Proving Temple's hypothesis for ¹Σ⁺, ³Σ⁺ and ³Π in two electrons on charges 5/4 and 1 at R = 1 bohr

Two electrons move in the continuum around fixed point charges: X(1) and X(2) are a distance R apart, where R = 1. In atomic units Ĥ = h₁ + h₂ + 1/r₁₂, with h = −∇²/2 − (5/4)/r_X(1) − 1/r_X(2). Energies omit the Coulomb energy among the centres, (5/4)/1 = 1.25. The point group is C∞v, of whose rotations about the z axis only multiples of 45° are used to sort the states. In each of the sectors ¹Σ⁺ (totally symmetric), ³Σ⁺ and ³Π (transforming like x), the levels are E₀ ≤ E₁ ≤ …, with each multiplet counted once. How much repulsion must a bound on E₁ keep for Temple's inequality to bound E₀?

Bounds are rounded outwards (lower ones and ρ down, upper ones up). Gaps and widths come from the printed numbers, and the gaps are rounded up.

For a normalized ψ of K symmetrized correlated Gaussians, λ = ⟨Ĥ⟩ is an upper bound and r = (Ĥ − λ)ψ is the residual. If λ < ρ ≤ E₁, then (Ĥ − E₀)(Ĥ − ρ) ≥ 0, which gives Temple's E₀ ≥ λ − ‖r‖²/(ρ − λ). Even with half its kinetic energy, h is certified to stay above −2.8. So with T the electrons' kinetic energy and any s > 0, Ĥ + c ≥ (T + s)/2 for c = 5.6 + s/2. Dividing the product by Ĥ + c discounts the residual's short wavelengths, and gives the weighted bound E₀ ≥ λ − μ(ρ + c)/(ρ − λ) for a certified μ ≥ 2⟨r|(T + s)⁻¹|r⟩. Both norms are rounded up far enough to cover the rounding of λ.

The states of h below −0.131 are counted by the eigenvalues above 1 of its Birman–Schwinger kernel. Expanding that in 1300 Sturmians, with a bound on the rest, shows that eigenvalue number 31 is at most 0.906, so there are only 30: 10×σ + 6×π + 3×δ + φ. Gaussian orbitals |i⟩ approximate those, and 4×σ + 3×π + δ more, marked °, allow for correlation. Bounds on their residuals prove h ≥ Σ eᵢ|i⟩⟨i| − 0.131(1 − P), where P projects on all 42. These are the main ones used below, with their radius about the centre of charge, their mean inverse distance from each kind of centre (which shows where they sit) and their e:

orbital | √⟨r²⟩ | ⟨1/r_X(1)⟩ | ⟨1/r_X(2)⟩ | e
1σ | 1.07 | 1.38 | 1.21 | −1.7755
2σ | 2.10 | 0.71 | 0.74 | −0.7315
1π | 2.61 | 0.50 | 0.50 | −0.5938
3σ | 3.46 | 0.43 | 0.41 | −0.5251
4σ | 5.5 | 0.28 | 0.29 | −0.3065
5σ | 4.9 | 0.26 | 0.26 | −0.2861
2π | 4.9 | 0.25 | 0.25 | −0.2834
3π | 6.2 | 0.23 | 0.23 | −0.2697
6σ | 7.2 | 0.21 | 0.20 | −0.2479
4π | 9.9 | 0.14 | 0.14 | −0.1592
5π | 8.4 | 0.14 | 0.14 | −0.1589
6π | 11 | 0.13 | 0.13 | −0.1534
13σ° | 4.2 | 1.00 | 0.93 | 0.0856

Without repulsion a configuration has its bare energy, the sum of its e. A state with an electron outside P is only known to lie above −1.7755 − 0.131 = −1.9065, a ceiling on every bound from these orbitals. Bazley's projection restores part of the repulsion: by Cauchy–Schwarz, 1/r₁₂ is at least the operator that is (Q r₁₂ Q)⁻¹ on a set Q of configurations and 0 elsewhere, so that replacement lowers every level. A bound is set either by an eigenvalue of the matrix inside Q or by something left outside. Q starts from the lowest two configurations. Each later step adds the lowest one outside if that holds the bound down, and otherwise the one that gains most at that step. The first few give a certificate: with their bare energies D on a diagonal and a rounded matrix M ≥ Q r₁₂ Q, completing squares in D + M⁻¹ − x leaves as many negative ones as there are eigenvalues below x. That is done with the exact M⁻¹ and shown rounded, without terms under 0.0005, and rounding M and x can leave it a little below the table's row for the same configurations. The conclusions use each table's last row, and not these short certificates. Each table also shows how far below λ the two bounds on E₀ fall with that ρ, rounded up.

¹Σ⁺ has 14·15/2 (σ⊗σ) + 9·10/2 (π⊗π) + 4·5/2 (δ⊗δ) + 1·2/2 (φ⊗φ) = 161 configurations. With K = 256 (42 s), λ = −2.69240088, ‖r‖² = 0.0149, s = 2, c = 6.6 and μ = 3.24×10⁻⁷.

added to Q | its bare energy | ρ set by | ρ | ρ − λ | Temple gap | weighted gap
nothing |  | 1σ 2σ | −2.507 | 0.18540088 | 0.0804 | 0.00000716
(1σ)² | −1.7755 − 1.7755 = −3.5510 | 1σ 2σ | −2.507 | 0.18540088 | 0.0804 | 0.00000716
1σ 2σ | −1.7755 − 0.7315 = −2.5070 | 1σ 3σ | −2.301 | 0.39140088 | 0.0381 | 0.00000356
1σ 3σ | −1.7755 − 0.5251 = −2.3006 | 1σ 4σ | −2.082 | 0.61040088 | 0.0245 | 0.00000240
1σ 4σ | −1.7755 − 0.3065 = −2.0820 | 1σ 5σ | −2.062 | 0.63040088 | 0.0237 | 0.00000234
1σ 5σ | −1.7755 − 0.2861 = −2.0616 | 1σ 6σ | −2.024 | 0.66840088 | 0.0223 | 0.00000222
1σ 6σ | −1.7755 − 0.2479 = −2.0234 | Q's matrix | −2.008 | 0.68440088 | 0.0218 | 0.00000218
all 161 |  | Q's matrix | −1.989 | 0.70340088 | 0.0212 | 0.00000213

Dropping the repulsion already gives ρ > λ. For the first three, with x = −1.994:

rows of M | rows of M⁻¹, to four decimals | diagonal of D + M⁻¹ − x
1.372  −0.045  −0.376 | 0.7526  0.0156  0.0847 | −0.8044
−0.045  1.946  0.041 | 0.0156  0.5143  −0.0046 | 0.0013
−0.376  0.041  3.334 | 0.0847  −0.0046  0.3095 | 0.0029

The quadratic form is about −0.804(v₁ − 0.019v₂ − 0.105v₃)² + 0.0119(v₃ − 0.246v₂)² + 0.0009v₂². Outside Q nothing is below 1σ 4σ at −2.0820, so E₁ ≥ −2.082.

³Σ⁺ has 14·13/2 (σ⊗σ) + 9·8/2 (π⊗π) + 4·3/2 (δ⊗δ) = 133 configurations. With K = 256 (35 s), λ = −2.052877, ‖r‖² = 0.0209, s = 2, c = 6.6 and μ = 3.15×10⁻⁶.

added to Q | its bare energy | ρ set by | ρ | ρ − λ | Temple gap | weighted gap
nothing |  | 1σ 3σ | −2.301 | −0.248123 | no bound | no bound
1σ 2σ | −1.7755 − 0.7315 = −2.5070 | 1σ 4σ | −2.082 | −0.029123 | no bound | no bound
1σ 3σ | −1.7755 − 0.5251 = −2.3006 | Q's matrix | −2.082 | −0.029123 | no bound | no bound
1σ 4σ | −1.7755 − 0.3065 = −2.0820 | 1σ 5σ | −2.062 | −0.009123 | no bound | no bound
1σ 5σ | −1.7755 − 0.2861 = −2.0616 | 1σ 6σ | −2.024 | 0.028877 | 0.724 | 0.000500
1σ 6σ | −1.7755 − 0.2479 = −2.0234 | Q's matrix | −2.007 | 0.045877 | 0.456 | 0.000316
1σ 13σ° | −1.7755 + 0.0856 = −1.6899 | Q's matrix | −2.005 | 0.047877 | 0.437 | 0.000303
all 133 |  | Q's matrix | −1.998 | 0.054877 | 0.381 | 0.000265

In this order it takes four configurations to lift ρ above λ. For the first four, with x = −2.007:

rows of M | rows of M⁻¹, to four decimals | diagonal of D + M⁻¹ − x
2.36  −0.03  −0.57  0.02 | 0.4352  0.0034  0.0474  −0.0014 | −0.0648
−0.03  3.40  0.03  −0.01 | 0.0034  0.2942  −0.0013  0.0006 | 0.0006
−0.57  0.03  5.23  −0.04 | 0.0474  −0.0013  0.1964  0.0015 | 0.1214
0.02  −0.01  −0.04  4.68 | −0.0014  0.0006  0.0015  0.2137 | 0.1591

The quadratic form is about 0.159(v₄ − 0.009v₁ + 0.004v₂ + 0.009v₃)² + 0.121(v₃ + 0.391v₁ − 0.011v₂)² − 0.0833(v₁ − 0.047v₂)² + 0.0007v₂². Outside Q nothing is below 1σ 6σ at −2.0234, so E₁ ≥ −2.0234.

³Π has 14·9 (σ⊗π) + 9·4 (π⊗δ) + 4·1 (δ⊗φ) = 166 configurations. With K = 256 (57 s), λ = −1.986090, ‖r‖² = 0.0218, s = 2, c = 6.6 and μ = 3.22×10⁻⁶. This ψ also reaches ³Φ, which Bazley's bound puts above −1.9065.

added to Q | its bare energy | ρ set by | ρ | ρ − λ | Temple gap | weighted gap
nothing |  | 1σ 2π | −2.059 | −0.072910 | no bound | no bound
1σ 1π | −1.7755 − 0.5938 = −2.3693 | 1σ 3π | −2.046 | −0.059910 | no bound | no bound
1σ 2π | −1.7755 − 0.2834 = −2.0589 | Q's matrix | −2.000 | −0.013910 | no bound | no bound
1σ 3π | −1.7755 − 0.2697 = −2.0452 | 1σ 4π | −1.935 | 0.051090 | 0.427 | 0.000295
1σ 4π | −1.7755 − 0.1592 = −1.9347 | 1σ 5π | −1.935 | 0.051090 | 0.427 | 0.000295
1σ 5π | −1.7755 − 0.1589 = −1.9344 | 1σ 6π | −1.929 | 0.057090 | 0.382 | 0.000264
1σ 6π | −1.7755 − 0.1534 = −1.9289 | ceiling | −1.907 | 0.079090 | 0.276 | 0.000192

In this order it takes three configurations to lift ρ above λ. For the first three, with x = −1.855:

rows of M | rows of M⁻¹, to four decimals | diagonal of D + M⁻¹ − x
2.71  −0.03  −0.74 | 0.3820  0.0021  0.0477 | −0.1323
−0.03  4.73  0.03 | 0.0021  0.2114  −0.0008 | 0.0075
−0.74  0.03  5.93 | 0.0477  −0.0008  0.1746 | −0.0156

The quadratic form is about −0.132(v₁ − 0.016v₂ − 0.360v₃)² + 0.0076(v₂ − 0.005v₃)² + 0.0016v₃². Outside Q nothing is below 1σ 4π at −1.9347, so E₁ ≥ −1.9347.

Below, E₀ is enclosed by λ and the smallest gap. Separate Ritz calculations bound E₁ from above. The width of E₀'s enclosure is given relative to the ionization energy (the ion's ground energy, from a separate trial function, less this level's upper bound: −1.775 + 2.692 = 0.917 for ¹Σ⁺, −1.775 + 2.052 = 0.277 for ³Σ⁺, −1.775 + 1.986 = 0.211 for ³Π).

sector | leading configurations of E₀ → E₁ (uncertified) | E₀ | width | E₁ | E₁ − E₀
¹Σ⁺ | (1σ)² (93%) → 1σ 2σ (57%) | [−2.69240301, −2.69240088] | 0.00023% | [−1.989, −1.981] | [0.703, 0.712]
³Σ⁺ | 1σ 2σ (87%) → 1σ 3σ (84%) | [−2.053142, −2.052877] | 0.096% | [−1.998, −1.994] | [0.054, 0.060]
³Π | 1σ 1π (80%) → not identified | [−1.986282, −1.986090] | 0.091% | [−1.907, −1.866] | [0.079, 0.121]

The second Ritz value of ψ's Gaussians, −1.958 in ¹Σ⁺, is above E₁ and would be a false ρ. The lowest triplet is ³Σ⁺, as the same methods give ³Π ≥ −1.986282 and at least −1.9065 in every other sector.